Ising model on the cation lattice of the Th₃P₄ structure type, with J₁, J₂, W and h

The infinite cation lattice of the Th₃P₄ structure type has sites (1,0,−2), (−2,1,0), (2,3,0), (0,−2,1), (3,0,2), (0,2,3), repeated with periods (4,4,4), (4,−4,4) and (−4,4,4), with metric R² = x² + y² + z². Each site has a spin σ = ±1, and H = Σ J σᵢσⱼ + Σ W σᵢσⱼσₖ − Σ h σᵢ, counting each pair once, with couplings labelled by symmetry class. W acts on every image of the triangle (1,0,−2), (−2,1,0), (2,3,0) (4 per site).

class | R² | example | pairs per site
1 | 14 | (−2,1,0) to (0,−2,1) | 4
2 | 20 | (−2,1,0) to (2,3,0) | 2

Bound the ground-state energy per site, E₀, for (J₁, J₂, W, h) = (20, 21, 8, 36), (3, −1, 1, 1) and (3, 1, 1, 25).

With spatial averages M = ⟨σ⟩, C = ⟨σᵢσⱼ⟩ and T = ⟨σᵢσⱼσₖ⟩, the energy per site is E = 4J₁C₁ + 2J₂C₂ + 4WT − hM. An inequality that holds in every state of a small cluster can be averaged over all the cluster's symmetry images. That makes it a linear constraint on these moments in any configuration, periodic or not. Below, a, b, c, … are the values on a cluster's sites, in order, and brackets give the classes of their pairs. Each step adds a constraint that the last optimum violates, and minimizes E again. The steps were picked from a wider search, with the final certificate known.

For (20, 21, 8, 36), E = −36M + 80C₁ + 42C₂ + 32T. Term by term, E ≥ −190 at the moments (M, C₁, C₂, T) = (1, −1, −1, −1).
On the pair a (−2,1,0), b (2,3,0) [in class 2], L₁ = ⟨(1−a)(1−b)⟩ = 1 − 2M + C₂ ≥ 0. It was −2 at the last optimum; now linear programming gives E ≥ −154 at (0, −1, −1, −1).
On the equilateral triangle a (1,0,−2), b (−2,1,0), c (0,−2,1) [all pairs in class 1], ⟨(a+b+c)²⟩ = 3 + 6C₁ ≥ 1, as the sum is odd, so L₂ = 1 + 3C₁ ≥ 0. It was −2; now E ≥ −302/3 at (0, −1/3, −1, −1).
On (1,0,−2), (−2,1,0), (2,3,0) [ab, ac in class 1; bc in 2], (a+b+c)² ≥ 1 gives L₃ = 1 + 2C₁ + C₂ ≥ 0. It was −2/3; now E ≥ −254/3 at (1/3, −1/3, −1/3, −1).
On the tetrahedron a (1,0,−2), b (−1,4,−2), c (−2,1,0), d (2,3,0) [ac, ad, bc, bd in 1; ab, cd in 2], ⟨(a+b+c+d−1)²⟩ = 5 − 8M + 8C₁ + 4C₂ ≥ 1, so L₄ = 1 − 2M + 2C₁ + C₂ ≥ 0. It was −2/3; now E ≥ −74 at (0, 0, −1, −1).
On (1,0,−2), (−2,1,0), (2,3,0) [ab, ac in 1; bc in 2; abc in T], L₅ = ⟨(1+a)(1+b)(1+c)⟩ = 1 + 3M + 2C₁ + C₂ + T ≥ 0. It was −1; now E ≥ −322/5 at (1/5, 0, −3/5, −1).
On the sites of L₅, L₆ = ⟨(1+a)(1−b)(1−c)⟩ = 1 − M − 2C₁ + C₂ + T ≥ 0. It was −4/5; now E ≥ −318/5 at (1/5, −1/5, −1/5, −1).
On the tetrahedron a (1,0,−2), b (−1,4,−2), c (−2,1,0), d (2,3,0), add these lines, whose means follow the arrows:
  a + b + c + d → 4M
  2(ac + ad + bc + bd) → 8C₁
  2(ab + cd) → 4C₂
  3(abc + abd + acd + bcd) → 12T
Over 2⁴ states the least sum is −4, so L₇ = 1 + M + 2C₁ + C₂ + 3T ≥ 0. It was −12/5; now E ≥ −42 at (0, 0, −1, 0).
The certificate is E + 42 = (82/3)L₄ + 3L₅ + (29/3)L₇ + 2(1 + C₂), in which no term is negative. From above, a search of periodic cells suggests σ = −1 only where x + y − z ≡ 3 mod 4 (6-site cell). Per cell 12 of 24 and 12 of 12 pairs are antiparallel, which matches the optimum, so E₀ = −42.
Relative to the ordering energy (a uniformly random configuration’s energy minus this one’s), 42, the gap went 352%, 267%, 140%, 102%, 76%, 53%, 51%, 0, and dropping one constraint reopens it to 34% (L₄) or 51% (L₇). Dropping just L₅ costs nothing. For general couplings the multipliers are (8J₁ − 4W + h)/6 on L₄, (4J₁ − 4W − h)/4 on L₅, (20W + h − 4J₁)/12 on L₇ and 2J₂ − 2J₁ on (1 + C₂). Varying W alone, the proof holds for 11/5 ≤ W ≤ 11.

For (3, −1, 1, 1), E = −M + 12C₁ − 2C₂ + 4T. With L₁ to L₇, E ≥ −28/3 at (2/3, −1/3, 1, −2/3).
On (−2,1,0), (0,−2,1) [in class 1], L₈ = ⟨(1−a)(1−b)⟩ = 1 − 2M + C₁ ≥ 0. It was −2/3; now E ≥ −77/9 at (1/3, −1/3, 1, −5/9).
On (1,0,−2), (−2,1,0), (2,3,0) [bc in class 2; abc in T], ⟨(1−a)(1−b)(1+c) + (1−a)(1+b)(1−c)⟩ = 2 − 2M − 2C₂ + 2T, so L₉ = 1 − M − C₂ + T ≥ 0. It was −8/9; now E ≥ −7 at (−1/3, −1/3, 1, −1/3).
The certificate is E + 7 = (7/2)L₂ + (1/2)L₅ + (1/4)L₇ + (11/4)L₉. Take σ = +1 only where z ≡ 1 mod 2 (6-site cell). Per cell 16 of 24 and 0 of 12 pairs are antiparallel, which matches the optimum, so E₀ = −7.
Relative to the ordering energy, 7, the gap went 33%, 22%, 0, and dropping one constraint reopens it to 100% (L₂), 7.1% (L₇) or 22% (L₉). Dropping just L₅ costs nothing. As C₂ = 1 − (1/2)L₅ + (1/2)L₇ − L₉, and C₂ ≤ 1 always, any configuration within ε of E₀ has 1 − ε ≤ C₂ ≤ 1.

For (3, 1, 1, 25), E = −25M + 12C₁ + 2C₂ + 4T. With L₁ to L₉, E ≥ −29/2 at (1/2, 0, 0, −1/2).
On a (1,0,−2), b (4,−2,−1), c (−2,1,0), d (2,3,0), e (0,−2,1), f (3,0,2), g (0,2,3), add:
  −(b + e) − 2(c + d) − 3(a + f) − 5g → −17M
  2(dg + fg) + ce + cg − (ac + ae) → 4C₁
  eg − cd → 0, in class 2
  2(ag + cf) − de − 3bd → 0, in a further class 3, with R² = 30
  3acd + 2abe + abf + aef + bef + ceg → 9T
Over 2⁷ states the least sum is −12, so L₁₀ = 12 − 17M + 4C₁ + 9T ≥ 0. It was −1; now E ≥ −253/18 at (1/2, 0, 0, −7/18).
On the sites of L₅, L₁₁ = ⟨(1−a)(1−b)(1−c)⟩ = 1 − 3M + 2C₁ + C₂ − T ≥ 0. It was −1/9; now E ≥ −14 at (4/9, −1/9, 1/9, −4/9).
On a cluster of 17 sites, optimized weights (not listed), checked on all 2¹⁷ states, give L₁₂ = 17 − 26M + 11C₁ + 10T ≥ 0. It was −2/9; now E ≥ −125/9 at (13/27, −1/27, 1/9, −11/27).
The certificate is E + 125/9 = (37/18)L₈ + (1/9)L₁₀ + 2L₁₁ + (1/2)L₁₂. Take σ = −1 only at (6,1,0), (2,3,0), (0,−2,1), (−5,0,2), (−3,4,2), (4,2,5), with periods (8,8,0), (8,0,8), (0,8,8) (24-site cell). Per cell 48 of 96 and 20 of 48 pairs are antiparallel, and the moments are (1/2, 0, 1/6, −1/3), so −125/9 ≤ E₀ ≤ −27/2. The gap, (1/9)·(1/2) + (1/2)·(2/3) = 7/18, comes from L₁₀ = 1/2 and L₁₂ = 2/3. The search did not close it.
Relative to the ordering energy, 27/2, the gap went 7.4%, 4.1%, 3.7%, 2.9%, and dropping one constraint widens it to 3.1% (L₁₀), 4.1% (L₁₁) or 3.7% (L₁₂). Dropping just L₈ costs nothing. The simpler choice of σ = −1 only where z ≡ 1 mod 2 (6-site cell) has moments (1/3, −1/3, 1, 1/3), so the certificate's nonzero terms are L₁₀ = 8 and L₁₂ = 8, and it lies (1/9)·8 + (1/2)·8 = 44/9 above the lower bound.

The searches whose results were kept took 1 s.